How low can the lattice energy of rigid-ion La₂MoO₆ be, over all crystal structures?

Ions are modelled as classical hard spheres with central point charges: La³⁺ of radius 1.15 Å, Mo⁶⁺ of radius 0.45 Å and O²⁻ of radius 1.4 Å. Two ions that don't overlap have the energy Z_i Z_j/r, with r in Å, so the unit is e²/(4πε₀ Å), about 14.4 eV. The radii only define a model, which needn't reproduce a real compound. Bound E₀, the infimum of the Ewald energy per formula unit over all periodic arrangements with the composition La₂MoO₆, at any density and with any cell.

Bounds are rounded outwards (lower ones down, upper ones up), and the separate crystals' energies up. Gaps come from the printed bounds, as does the final percentage saved, which is rounded up.

Onsager spreads each charge over its ion's surface. By Newton's theorem no pair energy changes, and the total with the self-energies Z²/(2R) is a nonnegative field energy. So E₀ ≥ −(18/1.15 + 36/0.45 + 24/1.4)/2 ≈ −(15.6522 + 80 + 17.1429)/2 ≥ −56.4. Shells of like sign may overlap, since that only lowers their repulsion. So the cations' shells can grow by δ if the anions' shrink by δ. The best δ solves 18/(1.15 + δ)² + 36/(0.45 + δ)² = 24/(1.4 − δ)², and δ = 0.61 gives E₀ ≥ −(18/1.76 + 36/1.06 + 24/0.79)/2 ≈ −(10.2273 + 33.9623 + 30.3797)/2 ≥ −37.29.

The contact distances are La–La 2.3, La–Mo 1.6, La–O 2.55, Mo–Mo 0.9, Mo–O 1.85, O–O 2.8, and the radius ratios are 0.82 and 0.32. Each structure type (or its antitype) below has its free parameters tuned within a range and is shrunk until ions touch. Only the nearest shells are listed.
type | O around La | O around Mo | touching, to 0.5% | volume (Å³) | E, at most
K₂PtCl₆ | 12 at 2.88, 12 at 4.94 | 6 at 1.98, 24 at 4.58 | O–O | 135 | −26.49
The first is Fm-3m with a = 8.148, La at (1/4, 1/4, 1/4), Mo at (0, 0, 0), O at (0.243, 0, 0). Separate crystals, La₂O₃ (corundum type, −9.814) + MoO₃ (ReO₃ type, −18.089), give −27.90, which is lower.
The K₂PtCl₆ type lies 10.8 above the better smearing bound. No shells overlap in it, so all of that is field energy.

More generally, replace each pair energy by a smooth h_ij(r) that is no larger beyond contact. If the matrix of Fourier transforms ĥ_ij(k) is positive semidefinite, the sum of h over all pairs and self-pairs is a sum of squares over k, so E₀ ≥ −[2h_LaLa(0) + h_MoMo(0) + 6h_OO(0)]/2. A semidefinite program takes h_ij as a Gaussian-smoothed pair energy plus a polynomial in r² times a Gaussian, and interval arithmetic verifies it. Its dual is the relaxed optimum, a set of neighbour shells (uncertified, and counted only above 0.02 neighbours) that no crystal need have. Gaps are relative to the best lattice energy found.
method | O touching La | O touching Mo | h_LaLa(0), h_MoMo(0), h_OO(0) | lower bound | gap | seconds (per Gaussian width)
ionic radii | – | – | 7.826, 80.000, 2.857 | −56.4 | 102% | –
shifted radii | – | – | 5.114, 33.962, 5.063 | −37.29 | 34% | –
degree 3 | 5 | 10 | 4.349, 25.424, 5.035 | −32.17 | 15% | 1.1
degree 7 | 3.84 | 8.9 | 4.156, 24.420, 4.870 | −30.98 | 11% | 1.8
degree 15 | 4.01 | 8.72 | 4.128, 24.357, 4.863 | −30.90 | 11% | 3.4
degree 23 | 4.01 | 8.71 | 4.128, 24.360, 4.862 | −30.90 | 11% | 5.2
So −30.90 ≤ E₀ ≤ −27.90.

nearest shells | relaxed optimum | K₂PtCl₆ type
La around La | 4.49 at 4.71, 0.8 at 5.67 | 6 at 4.07, 12 at 5.76
Mo around La | 2.76 at 4.03, 3.31 at 6.20 | 4 at 3.53, 12 at 6.76
O around La | 4.01 at 2.55, 9.9 at 4.41 | 12 at 2.88, 12 at 4.94
Mo around Mo | 8.75 at 3.35, 3.55 at 4.09 | 12 at 5.76, 6 at 8.15
O around Mo | 8.71 at 1.85, 30.5 at 3.69 | 6 at 1.98, 24 at 4.58
O around O | 12.3 at 2.80, 11.9 at 4.26 | 4 at 2.80, 4 at 2.96
Without the hard cores between like charges, the bound falls to −33.45, and the optimum has O–O pairs at 2.11.

So forming La₂MoO₆ from the separate crystals above can save at most 11% of their lattice energy.